Casimir bounds for Cu₅Cr as a ring of 5 with one edge capped

Sites 1, 2, 3, 5, 6 are Cu²⁺ (s = 1/2); site 4 is Cr³⁺ (s = 3/2). H = Σ J Sᵢ·Sⱼ over 7 bonds (model values, cm⁻¹):
J = 30 on 1–2, 1–5, 2–3
J = 20 on 3–4, 4–5
J = 10 on 1–6, 2–6
Bound E₀, the lowest of its 128 energies, by splitting H into solvable pieces.

Bounds are rounded outwards (lower ones down, upper ones up). Gaps, the slack and its shares come from the printed numbers.

If H is a sum of pieces, E₀ is at least the sum of their lowest eigenvalues. S(A) sums the spins on the sites A, so S(A)² = Σ s(s+1) + 2Σ Sᵢ·Sⱼ. Two such spins of sizes a and b, coupled to c (written a ⊗ b → c), have S(A)·S(B) = [c(c+1) − a(a+1) − b(b+1)]/2. Images are under (1 2)(3 5).

Minimizing each bond, E₀ ≥ −3×30×(1/2)×(1/2 + 1) − 2×10×(1/2)×(1/2 + 1) − 2×20×(1/2)×(3/2 + 1) = −132.5. That would need S₁·S(2,5,6) = −3×0.75 = −2.25, below its minimum −1.25.

A star is a site with some of its neighbours. A linear program shares the couplings among stars:
  10 S₁·S(2,5,6) ≥ −10×(1/2)×(3/2 + 1) = −12.5; likewise S₂·S(1,3,6)
  20 S₃·S(2,4) ≥ −20×(1/2)×(2 + 1) = −30; likewise S₅·S(1,4)
  10 S₁·S₂ ≥ −10×(1/2)×(1/2 + 1) = −7.5
Pairs in several pieces get their full J: 3×10 = 30 on 1–2; 20 + 10 = 30 on 1–5 (and pairs equivalent by symmetry). So E₀ ≥ −2×12.5 − 2×30 − 7.5 = −92.5. No weights do better: ⟨Sᵢ·Sⱼ⟩ = −0.75 on 1–2; −0.25 on 1–5, 1–6, 2–3, 2–6; −1.25 on 3–4, 4–5 obeys all such inequalities at this energy. But it makes S(1,2,6)² = 2.25 + 2×(−0.75 − 2×0.25) = −0.25, below its minimum 0.75.

Adding triangles:
  10 S₁·S(2,5) ≥ −10×(1/2)×(1 + 1) = −10; likewise S₂·S(1,3)
  5 S(1,2,6)² ≥ 5×(1/2)×(3/2) = 3.75
  20 S₃·S(2,4) ≥ −20×(1/2)×(2 + 1) = −30; likewise S₅·S(1,4)
Pairs in several pieces get their full J: 3×10 = 30 on 1–2; 20 + 10 = 30 on 1–5 (and pairs equivalent by symmetry). Subtract the squares' s(s+1) terms, 15×0.75 = 11.25. So E₀ ≥ −2×10 + 3.75 − 2×30 − 11.25 = −87.5.

S(A)², S(B)² and S(A)·S(B) commute, so mixed pieces are solvable too, bonded or not:
  3 S(1,2)·S(3,5,6) + 3.75 S(1,2)² is least at 1 ⊗ 3/2 → 1/2: 3×(−2.5) + 3.75×2 = 0
  12.8 S(3,5)·S(1,2,4) + 12.2 S(3,5)² + 2.55 S(1,2,4)² is least at 1 ⊗ 5/2 → 3/2: 12.8×(−3.5) + 12.2×2 + 2.55×8.75 = 1.9125
  5.4 S₃·S(2,4,5) + 0.9 S(2,4,5)² is least at 1/2 ⊗ 3/2 → 1: 5.4×(−1.25) + 0.9×3.75 = −3.375 [2 images]
  3.5 S(1,2,6)² ≥ 3.5×(1/2)×(3/2) = 2.625
  −17.6 S₃·S(1,5) + 4.4 S(1,5)² is least at 1/2 ⊗ 1 → 3/2: −17.6×0.5 + 4.4×2 = 0 [2 images]
  −6.9 S₄·S(1,2) + 5.2 S(1,2)² is least at 3/2 ⊗ 0 → 3/2: −6.9×0 + 5.2×0 = 0
Pairs in several pieces get their full J: 10.4 + 7.5 + 7 + 5.1 = 30 on 1–2; 12.8 + 3 + 1.8 − 17.6 = 0 on 1–3; 5.1 + 1.8 − 6.9 = 0 on 1–4; 12.8 + 8.8 + 5.4 + 3 = 30 on 1–5; 7 + 3 = 10 on 1–6; 12.8 + 5.4 + 1.8 = 20 on 3–4; 24.4 + 2×5.4 − 2×17.6 = 0 on 3–5 (and pairs equivalent by symmetry). Subtract the squares' s(s+1) terms, 79.1×0.75 + 4.35×3.75 = 75.6375. So E₀ ≥ 1.9125 − 2×3.375 + 2.625 − 75.6375 = −77.85.

Any state's mean energy bounds E₀ from above. A collinear state with 3, 5, 6 down frustrates 1–2 and gives −2×15 − 2×7.5 − 2×2.5 + 7.5 = −42.5. In a coupled state Sᵢ acts as gᵢS(A) (projection theorem), with g = 1 at first. Joining A to B adds the energy K times the product S(A)·S(B), where K = Σ J gᵢgⱼ over the bonds between them:
  Align S(3,5,6) to 3/2: g = 1/3.
  S₁ with S₂, 1/2 ⊗ 1/2 → 0: product (0 − 0.75 − 0.75)/2 = −0.75, K = 30, energy −22.5.
  S(3,5,6) with S₄, 3/2 ⊗ 3/2 → 0: product (0 − 3.75 − 3.75)/2 = −3.75, K = 2×20×(1/3) = 40/3, energy −50.
So E₀ ≤ −22.5 − 50 = −72.5, with S = 0.

method | certified E₀ | relative gap to −75.299
7 bonds | ≥ −132.500 | 76%
+ 12 stars | ≥ −92.500 | 23%
+ 1 triangle | ≥ −87.500 | 16%
8 pieces as above | ≥ −77.850 | 3.4%
best mixed pieces found (<0.1 s) | ≥ −77.813 | 3.3%
SDP, ⟨O†O⟩ ≥ 0 for O linear in the spins (9 moments, <0.1 s) | ≥ −116.446 | 55%
SDP, O quadratic (40 moments, <0.1 s) | ≥ −75.645 | 0.46%
collinear | ≤ −42.500 | 44%
coupled | ≤ −72.500 | 3.7%
diagonalization (blocks ≤ 10, <0.1 s) | −75.300 to −75.299 | 0

Uncertified ⟨Sᵢ·Sⱼ⟩, averaged over images, in the ground state (coupled state in brackets): −0.72 (−0.75) on 1–2, −0.09 (0.00) on 1–5, −0.01 (0.00) on 1–6, −1.21 (−1.25) on 3–4. The last split's slack, −75.299 + 77.85 = 2.551, divides among its pieces by how far their means in that state (from unrounded correlations) exceed their minima:
piece | mean | minimum | share with images
−6.9 S₄·S(1,2) + 5.2 S(1,2)² | 0.94 | 0 | 37%
−17.6 S₃·S(1,5) + 4.4 S(1,5)² | 0.417 | 0 | 33%
5.4 S₃·S(2,4,5) + 0.9 S(2,4,5)² | −3.203 | −3.375 | 13%
3 S(1,2)·S(3,5,6) + 3.75 S(1,2)² | 0.22 | 0 | 9%
3.5 S(1,2,6)² | 2.79 | 2.625 | 6%
12.8 S(3,5)·S(1,2,4) + 12.2 S(3,5)² + 2.55 S(1,2,4)² | 1.965 | 1.9125 | 2%

Diagonalization finds S = 1 for the ground state, not the coupled state's 0. It puts other total spins, led by 0, above −75.070, so at least 0.229 cm⁻¹ higher.